Delsarte–Yudin bounds for 36 axes on ℝP³ with the frame potential (1 − r²)⁶

N = 36 undirected axes in ℝ⁴ act as classical particles. Two at an angle θ have the distance r = sin θ. (As unit quaternions they are orientations of a rigid body, and θ is half the rotation angle.) The energy E sums (1 − r²)⁶ over all 630 pairs, and E₀ is its minimum.

Bounds are rounded outwards (lower ones down, upper ones up). Gaps come from the printed bounds, and shares of the gap are rounded so that they add up.

With t = cos²θ, a pair has f(t) = t⁶. The zonal polynomials of ℝP³ are P₁ = (4t − 1)/3, P₂ = (16t² − 12t + 1)/5, P₃ = (64t³ − 80t² + 24t − 1)/7, P₄ = (256t⁴ − 448t³ + 240t² − 40t + 1)/9, P₅ = (1024t⁵ − 2304t⁴ + 1792t³ − 560t² + 60t − 1)/11, … By the addition theorem, each structure factor S_k = 1 + (1/18) Σ_pairs P_k(t) is a sum of squares. For h = Σ c_k P_k,
E = 648 c₀ − 18 h(1) + Σ_pairs (f − h) + 18 Σ_(k≥1) c_k S_k,
so E₀ ≥ 648 c₀ − 18 h(1) if h ≤ f and c₁, c₂, … ≥ 0.

Where should h touch f? The uniform moments are ⟨t^j⟩ = 1/4, 1/8, 5/64, 7/128, 21/512, … If S₁ to S_m vanished, a particle's 35 partners would have Σ t^j = 36⟨t^j⟩ − 1 = 8, 7/2, 29/16, 31/32, 61/128, … up to j = m. Rule m, the Gauss or Radau quadrature for these sums, puts w partners at each root t of a polynomial. As f's derivatives are nonnegative, its Hermite interpolant there is an h ≤ f. Each has c_k ≥ 0, and proves E₀ ≥ 18 Σ w f. The last column is the rule's own 1 + Σ w P_(m+1)(t), which no real configuration can make negative. All entries are calculated from the unrounded t and w.
m | polynomial | t (w) | f(t) | lower bound | S_(m+1)
1 | 35t − 8 | 8/35 (35) | 0.0001426 | 0.08 | −5.3
2 | t(16t − 7) | 0 (16.71), 7/16 (18.29) | 0, 0.007012 | 2.30 | −2.6
3 | 104t² − 63t + 4 | 0.072 (23.13), 0.534 (11.87) | 1.401×10⁻⁷, 0.02311 | 4.936 | −0.15
4 | t(64t² − 40t + 3) | 0 (3), 0.087 (20.44), 0.538 (11.56) | 0, 4.382×10⁻⁷, 0.02421 | 5.038 | 4.1
At m = 5, 16t³ + 120t² − 78t + 5 has a root outside (0, 1). Rule 4 has S₆ = −0.35, S₇ = 0, S₈ = 1.8, S₉ = 0.80, S₁₀ = 2.2.

For an explicit h of degree 4, round the nodes to 0, 0.1, 0.1, 0.5, 0.5 (doubled where h is tangent). Calculated unrounded and shown to 6 decimals, f's divided differences are
order 0: 0, 0.000001, 0.000001, 0.015625, 0.015625
order 1: 0.00001, 0.00006, 0.03906, 0.1875
order 2: 0.0005, 0.0975, 0.3711
order 3: 0.194, 0.684
order 4: 0.98
h = 0.00001t + 0.0005t(t − 0.1) + 0.194t(t − 0.1)² + 0.98t(t − 0.1)²(t − 0.5)
= −0.003t + 0.0695t² − 0.492t³ + 0.98t⁴
= 0.023094 + 0.150844 P₁ + 0.212344 P₂ + 0.133766 P₃ + 0.034453 P₄.
Here f − h = t(t − 0.1)²(t − 0.5)² f⁽⁵⁾(ξ)/120 ≥ 0, h(1) = 0.5545 and E₀ ≥ 4.98.

Rule 4 violates S₆ ≥ 0. Linear programs go further, with h ≤ f proved in interval arithmetic.
degree | k > 4 held at S_k ≈ 0 | nearest shells t (w) with w ≥ 0.01, uncertified | lower bound | next S_k ≤ −0.002 (k ≤ 18) | seconds
6 | 6 | 0 (4.05), 0.094 (19.54), 0.54 (11.42) | 5.087 | S₇ = −0.32 | 0.07
7 | 6, 7 | 0.03 (9.91), 0.116 (13.83), 0.542 (11.25) | 5.128 | – | 0.07

The best of 1000 numerical descents has, numerically, 15 kinds of site, with t from 0 to 0.612. Its verified energy gives 5.128 ≤ E₀ ≤ 5.510. Relative to the upper bound, the gap is 99% at degree 1, 58% at 2, 10% at 3, 8.6% at 4, 7.7% at 6 and 6.9% at 7.

Of the remaining gap of 0.382, Σ (f − h) supplies 44.6% (all shares are uncertified, and from unrounded values). Here the trial's pairs are assigned to the relaxed optimum's nearest shell in t:
r | partners, relaxed | partners, trial | share of gap
0.677 | 11.3 | 10.89 | 36.0%
0.940 | 13.8 | 14.56 | 8.0%
0.985 | 9.91 | 9.56 | 0.6%
The S_k supply 55.4%. Forbidding P_k at degree 7 adds the last column to the relative gap. A 0 means zero within the solvers' tolerance.
k | c_k | relaxed S_k | trial S_k | share of gap | loss
1 | 0.121 | 0 | 0.0047 | 2.7% | 93%
2 | 0.158 | 0 | 0.0040 | 3.0% | 87%
3 | 0.0760 | 0 | 0.019 | 6.8% | 50%
4 | 0 | 0.11 | 0.40 | 0% | 0
5 | 0 | 3.8 | 3.0 | 0% | 0
6 | 0.0155 | 0 | 0.49 | 36.0% | 1.6%
7 | 0.00817 | 0 | 0.18 | 6.9% | 0.76%

No slack term can exceed the gap, so a ground state has every r ≥ 0.24 (by interval bounds on the last f − h; the trial's least is 0.623) and S₁ ≤ 0.382/(18c₁) ≤ 0.18.